Classical Heisenberg spins on the chain, with J₁, J₂, J₃ and J₅

The infinite chain has a site at every integer x, and R is the distance between two sites. Each site has a classical unit vector S in three dimensions, and H = Σ J Sᵢ·Sⱼ, counting each pair once, with couplings labelled by symmetry class.

class | R² | example | pairs per site
1 | 1 | 0 to 1 | 1
2 | 4 | 0 to 2 | 1
3 | 9 | 0 to 3 | 1
5 | 25 | −4 to 1 | 1

Bound the ground-state energy per site, E₀, for (J₁, J₂, J₃, J₅) = (8, 5, 1, −2), (10, 3, 1, 7), (−4, −4, 1, −1) and (12, 6, 13, 8).

Decimal bounds are rounded outwards (lower ones down, upper ones up). The field that saturates the spins is rounded up, and gaps come from the printed bounds.

The Luttinger–Tisza method relaxes |S| = 1 on every site to ⟨|S|²⟩ = 1 on average. The energy is then a quadratic form in Fourier modes, so E₀ ≥ min λ(k), where λ is Λ = ½ Σ J e^(ik·r), summed over the separations r. Here k·r = ux.
Λ = J₁ cos u + J₂ cos 2u + J₃ cos 3u + J₅ cos 5u

Symmetric points of the zone give:
k₁ = 0°: J₁ + J₂ + J₃ + J₅
k₂ = 180°: J₂ − J₁ − J₃ − J₅

For (8, 5, 1, −2), in terms of each class's mean C = ⟨Sᵢ·Sⱼ⟩, the energy per site is E = 8C₁ + 5C₂ + C₃ − 2C₅ ≥ −16. A squared sum of the spins a, b, c, … of a cluster is never negative, and averaging it over the cluster's symmetry images constrains these means. Brackets give the classes of its pairs. Elaborate squares can do better than simple ones, but are listed only where they match the best bound from λ.
On the straight row a at 0, b at 1, c at 2 [ab, bc in class 1; ac in 2], L₁ = ⟨|a + b + c|²⟩ = 3 + 4C₁ + 2C₂ ≥ 0.
On the straight row a at −3, b at 0, c at 2 [bc in 2; ab in 3; ac in 5], L₂ = ⟨|b + c − a|²⟩ = 3 + 2C₂ − 2C₃ − 2C₅ ≥ 0.
On the straight row a at −1, b at 0, c at 1, d at 2 [ab, bc, cd in 1; ac, bd in 2; ad in 3], ⟨|a + b + c + d|²⟩ = 4 + 6C₁ + 4C₂ + 2C₃, so L₃ = 2 + 3C₁ + 2C₂ + C₃ ≥ 0. So E + 47/6 = L₁ + (1/6)L₂ + (4/3)L₃ + (5/3)(1 − C₅) ≥ 0.
In floating point, λ = 12, −2 at the symmetric points. Along k = q, with t = cos q, λ = −32t⁵ + 44t³ + 10t² − 5t − 5, which is least at t = −0.7841. The least found is −6.6583, at k = 141.6°. A grid of N steps along each reciprocal period misses at most B(2π/N)²/8, where B sums bounds on Λ's second derivatives in those phases. With B = 87, the grids N = 8, 64, 8192 (refined only where needed, in interval arithmetic) have the least λ = −6.3640, −6.6511, −6.6583, and so prove E₀ ≥ −13.1, −6.756, −6.6584, in 0.2 s.
Coplanar spins at azimuth k·r on the site at r, with k = 141.6°, all at polar angle 90° (as whenever none is given), have C = (−0.783693, 0.228351, 0.425779, 0.978148) and E ≤ −6.6583. So −6.6584 ≤ E₀ ≤ −6.6583. Relative to the size of the upper bound, the gaps were 140% (bonds), 18% (squares) and 0.0015% (Luttinger–Tisza, all from the grid and rounding). The lower bound used only ⟨|S|²⟩ = 1, so it holds for every mode. The uniform mode has eigenvalue 12, so at magnetization M, E ≥ −6.6584 + 18.6584M², and a field h ≥ 37.32, which adds −hM, saturates the spins.

For (10, 3, 1, 7), E = 10C₁ + 3C₂ + C₃ + 7C₅ ≥ −21.
On the sites of L₁, ⟨|a + 2b + c|²⟩ = 6 + 8C₁ + 2C₂, so L₄ = 3 + 4C₁ + C₂ ≥ 0. So E + 15 = L₃ + L₄ + 3(1 + C₁) + 7(1 + C₅) ≥ 0.
Here λ = 21, −15 at the symmetric points. The least found is −15, at k₂.
Collinear spins with k = 180° have C = (−1, 1, −1, −1) and E = −15. So E₀ = −15. The gaps were 40% (bonds) and 0 (squares).

For (−4, −4, 1, −1), E = −4C₁ − 4C₂ + C₃ − C₅ ≥ −10.
On the straight row 0, 1, 3 [ab in 1; bc in 2; ac in 3], ⟨|2b − a − c|²⟩ = 6 − 4C₁ − 4C₂ + 2C₃, so L₅ = 3 − 2C₁ − 2C₂ + C₃ ≥ 0. So E + 8 = L₅ + 2(1 − C₁) + 2(1 − C₂) + (1 − C₅) ≥ 0.
Here λ = −8, 0 at the symmetric points. The least found is −8, at k₁.
Collinear spins with k = 0° have C = (1, 1, 1, 1) and E = −8. So E₀ = −8. The gaps were 25% (bonds) and 0 (squares).

For (12, 6, 13, 8), E = 12C₁ + 6C₂ + 13C₃ + 8C₅ ≥ −39. Better, E + 27 = 3L₃ + 3(1 + C₁) + 10(1 + C₃) + 8(1 + C₅) ≥ 0.
Here λ = 39, −27 at the symmetric points. The least found is −27, at k₂.
Collinear spins with k = 180° have C = (−1, 1, −1, −1) and E = −27. So E₀ = −27. The gaps were 44% (bonds) and 0 (squares).